Barta's rule for the Hubbard model on a triangle with a tail

The bonds ⟨ij⟩ are 1–2, 1–3, 2–3, 3–4. N electrons hop with amplitude −t, and a doubly occupied site costs U. Does Barta's rule, that E₀ ≥ min Hψ/ψ for positive ψ, apply to the lowest level E₀ of the sector named? Enclose that level.
  (a) N = 2; t = −2; U = 3; Sᶻ = 0; even under the site swap (1 2) and odd under ↑ ↔ ↓
  (b) N = 2; t = −1 on 1–2, 2 on 3–4 and 1 elsewhere; U = −4; Sᶻ = 0; even under the site swap (1 2) and odd under ↑ ↔ ↓
  (c) N = 2; t = −1; U = −2; Sᶻ = 0; even under the site swap (1 2) and odd under ↑ ↔ ↓

Bounds are rounded outwards (lower ones down, upper ones up). Percentages come from the rounded numbers as printed.

(a) Label an empty site 0 and a full one 2, and order the creation operators by site, ↑ before ↓. A symmetry relabels them, and reordering gives a sign. The amplitudes (with their weights) are ψ₁ on 2000 (2), ψ₂ on ↑↓00 (2), ψ₃ on ↑0↓0 (4), ψ₄ on ↑00↓ (4), ψ₅ on 0020 (1), ψ₆ on 00↑↓ (2), ψ₇ on 0002 (1). The weight w counts the configurations that share an amplitude, up to a sign. H is symmetric for the squared norm Σ wψ², and ⟨H⟩ = Σ wψ(Hψ)/Σ wψ². Now
  (Hψ)₁ = 3ψ₁ + 4ψ₂ + 4ψ₃
  (Hψ)₂ = 4ψ₁ + 4ψ₃
  (Hψ)₃ = 2ψ₁ + 2ψ₂ + 2ψ₃ + 2ψ₄ + 2ψ₅
  (Hψ)₄ = 2ψ₃ + 2ψ₄ + 2ψ₆
  (Hψ)₅ = 8ψ₃ + 3ψ₅ + 4ψ₆
  (Hψ)₆ = 4ψ₄ + 2ψ₅ + 2ψ₇
  (Hψ)₇ = 4ψ₆ + 3ψ₇
The rule needs every off-diagonal element of H to be negative or zero. Around ψ₂ → ψ₁ → ψ₃ → ψ₂ the elements are 4, 4, 2. An odd number are positive, and changing the signs of amplitudes keeps the elements' product. So they cannot all be made negative, and the rule does not apply.

For an upper bound, ψ = (1, 3, −5, 4, 9, −8, 4) has Hψ = (−5, −16, 24, −18, −45, 42, −20) and ⟨H⟩ = (−10 − 96 − 480 − 288 − 405 − 672 − 80)/(2 + 18 + 100 + 64 + 81 + 128 + 16) = −2031/409 ≤ −4.9657. Yet (1, 1, 1, 1, 3, 2, 2) goes to (11, 8, 14, 8, 25, 14, 14), from which the rule would give the false E₀ ≥ 7.

Making every off-diagonal element negative can only lower E₀, as replacing ψ by |ψ| shows, and then the rule holds. That matrix maps (6, 8, 6, 3, 8, 6, 3) to (−38, −48, −38, −18, −48, −34, −15), so E₀ ≥ −19/3 ≥ −6.3334. Completing squares keeps the signs:
  ⟨ψ|H + 5|ψ⟩ = 2(ψ₆ + 2ψ₇)² + 4(2ψ₁ + ψ₂ + ψ₃)² + (2/3)(3ψ₂ + 2ψ₃)² + 2(2ψ₃ + 2ψ₅ + ψ₆)² + (2/3)(−2ψ₃ + 4ψ₄ + 3ψ₆)² + (2/3)(4ψ₃ + 5ψ₄)² + (2/3)ψ₄² ≥ 0,
so E₀ ≥ −5.

Hence −5 ≤ E₀ ≤ −4.9657, a gap of 0.69% of the trial energy's depth below the best unsymmetrized configuration (at 0). Numerically (uncertified) E₀ ≈ −4.9764, so the lower bound has 69% of the slack.

(b) Now
  (Hψ)₁ = −4ψ₁ + 2ψ₂ − 2ψ₃
  (Hψ)₂ = 2ψ₁ − 2ψ₃
  (Hψ)₃ = −ψ₁ − ψ₂ + ψ₃ − 2ψ₄ − ψ₅
  (Hψ)₄ = −2ψ₃ + ψ₄ − ψ₆
  (Hψ)₅ = −4ψ₃ − 4ψ₅ − 4ψ₆
  (Hψ)₆ = −2ψ₄ − 2ψ₅ − 2ψ₇
  (Hψ)₇ = −4ψ₆ − 4ψ₇
Around ψ₂ → ψ₁ → ψ₃ → ψ₂ the elements are 2, −2, −1, so again the rule does not apply.

For an upper bound, ψ = (1, 0, 2, 1, 11, 6, 8) has Hψ = (−8, −2, −12, −9, −76, −40, −56) and ⟨H⟩ = (−16 − 96 − 36 − 836 − 480 − 448)/(2 + 16 + 4 + 121 + 72 + 64) = −1912/279 ≤ −6.8530.

With its off-diagonal elements made negative, H maps (3, 2, 2, 1, 8, 4, 5) to (−20, −10, −13, −7, −56, −28, −36), so E₀ ≥ −36/5 = −7.2. Better,
  ⟨ψ|H + 7|ψ⟩ = (1/3)(−4ψ₆ + 3ψ₇)² + (2/3)(3ψ₁ + 2ψ₂ − 2ψ₃)² + (2/51)(17ψ₂ − 2ψ₃)² + (1/3)(−4ψ₃ + 3ψ₅ − 4ψ₆)² + (2/15)(−8ψ₃ − 6ψ₄ + 5ψ₆)² + (8/85)(−9ψ₃ + 17ψ₄)² + (392/51)ψ₃² ≥ 0,
so E₀ ≥ −7.

Hence −7 ≤ E₀ ≤ −6.8530, a gap of 5.2% of the trial energy's depth below the best unsymmetrized configuration (at −4). Numerically E₀ ≈ −6.8690, so the lower bound has 89% of the slack.

(c) Now
  (Hψ)₁ = −2ψ₁ + 2ψ₂ + 2ψ₃
  (Hψ)₂ = 2ψ₁ + 2ψ₃
  (Hψ)₃ = ψ₁ + ψ₂ + ψ₃ + ψ₄ + ψ₅
  (Hψ)₄ = ψ₃ + ψ₄ + ψ₆
  (Hψ)₅ = 4ψ₃ − 2ψ₅ + 2ψ₆
  (Hψ)₆ = 2ψ₄ + ψ₅ + ψ₇
  (Hψ)₇ = 2ψ₆ − 2ψ₇
Around ψ₂ → ψ₁ → ψ₃ → ψ₂ the elements are 2, 2, 1, so again the rule does not apply.

For an upper bound, ψ = (2, 0, −2, 1, 7, −3, 3) has Hψ = (−8, 0, 8, −4, −28, 12, −12) and ⟨H⟩ = (−32 − 64 − 16 − 196 − 72 − 36)/(8 + 16 + 4 + 49 + 18 + 9) = −4. Yet (1, 1, 3, 3, 2, 3, 1) goes to (6, 8, 10, 9, 14, 9, 4), from which the rule would give the false E₀ ≥ 3.

With its off-diagonal elements made negative, H maps (9, 6, 5, 2, 11, 4, 3) to (−40, −28, −23, −7, −50, −18, −14), so E₀ ≥ −14/3 ≥ −4.6667. Better,
  ⟨ψ|H + 4|ψ⟩ = 2(ψ₆ + ψ₇)² + 4(ψ₁ + ψ₂ + ψ₃)² + 4ψ₂² + 2(2ψ₃ + ψ₅ + ψ₆)² + 4(−ψ₃ + ψ₄ + ψ₆)² + 4(ψ₃ + 2ψ₄)² ≥ 0,
so E₀ ≥ −4. The bounds meet, so E₀ = −4.